Ground state of 7 particles with the Riesz repulsion 1/r² on a hemisphere

7 identical classical particles lie on the part z ≥ 0 of the sphere ρ² + z² = 1 (ρ is the distance from the z axis). Each of the 21 pairs adds v = 1/r², with r the straight-line distance. Enclose the lowest energy E₀ over all configurations.

Bounds, including the cost of any other n, are rounded outwards (lower ones down, upper ones up) after allowing for numerical error, which can move even a round value. Gaps come from the printed bounds.

The tangent in r² at r = 1.53 gives v ≥ 0.85437 − 0.18249r² (rounded outwards). All points lie in a ball of squared radius 1, so Σ_pairs r² ≤ 49, and E₀ ≥ 8.99. A regular 7-gon at ρ = 1 has the distances 0.868, 1.564, 1.95. Unrounded, they give v = 1.3280, 0.40899, 0.26302, so E₀ ≤ 14.01.

The best of 600 numerical descents (point group Cs), with its particles grouped by place on the meridian, and with distances and energies from the unrounded positions:
particles | ρ | z | azimuths φ (°) | nearest r | Σv within
2 | 0.47 to 0.56 | 0.83 to 0.88 | 140 320 | 1.028 | 0.946
5 | 1 | 0 | 0 69 140 211 280 | 1.03 to 1.13 | 5.034
Pairs between rows add 5.768. The total, verified and rounded up, gives E₀ ≤ 11.748.

Let K(x, x′) = Σ_m K_m(s, s′) cos m(φ − φ′), s being the place on the meridian. If each K_m is a positive semidefinite form in a few functions of s, then Σ_ij K, with i = j included, is a sum of squares. Subtracting it and sharing the one-body terms among the pairs gives E₀ ≥ 21 min [v − 2K(x, x′) + W(x) + W(x′)] with W = −K(x, x)/6. With functions adapted to the trial configuration above, a semidefinite program picks K at sampled positions, and the minimum is then bounded rigorously on small cells that cover all positions. Its dual, the relaxed optimum, is a pair distribution that no configuration need have. The table gives its (uncertified) particle count and mean z in zones cut midway between the rows above, omitting zones with under 0.01 and merging neighbours whose means nearly coincide. Gaps are relative to 7a|v′(a)| = 12.2, with a = 1.07 the median nearest distance.
functions for m = 0, 1, … | relaxed optimum | lower bound | gap | seconds
3 1 | 7 at ≈0 | 8.99 | 23% | 4.9
3 2 1 1 | 1.58 at 0.87, 5.42 at ≈0 | 11.261 | 4.0% | 5.3
5 3 2 2 1 | 1.68 at 0.88, 5.32 at ≈0 | 11.670 | 0.64% | 7.1
6 4 4 3 3 2 1 1 | 1.64 at 0.89, 5.36 at ≈0 | 11.699 | 0.40% | 9.1
8 6 6 5 5 4 3 3 2 1 1 | 1.68 at 0.88, 5.32 at ≈0 | 11.712 | 0.30% | 8.1

A harmonic costs nothing on a thin ring where its own sum vanishes. On the trial's largest row, the unrounded angles give Σ_ij cos m(φ − φ′) = 0.01, 0.06, 0.12, 0.13, 23.71, 0.59, 0.8, 0.7, 0.34, 20.19 for m = 1 to 10. Of the best kernel's gap of 0.036 (with shares from unrounded values), 49% is the trial's Σ_ij K, led by m = 3 (16%), m = 2 (14%), m = 10 (7%) and m = 7 (5%). Passing from sampled positions to whole cells loses 3%, and the rest is pairs above the minimum.

The number n of particles with z > cos(11π/32) ≈ 0.471 is 2 in the trial and 1.68 in the best kernel's relaxed optimum. Once n is fixed, pairs with two, one or no particles there can have separate minima. For n = 2 a new kernel gives 1 × 0.515019 + 10 × 0.576398 + 10 × 0.544595 ≥ 11.724. One more kernel is made for n = 0 to 1 together and one for n = 3 to 7 together (20 s in all), and each n takes the best bound from any kernel, the earlier ones included:
n | E, at least
0 | 12.729
1 | 11.749
2 | 11.724
3 | 12.126
4 | 12.523
5 to 7 | 12.824
Every ground state thus has n = 2, and any other n costs at least 0.001 more. In all, 11.724 ≤ E₀ ≤ 11.748, a gap of 0.20% against the tangent's 23%.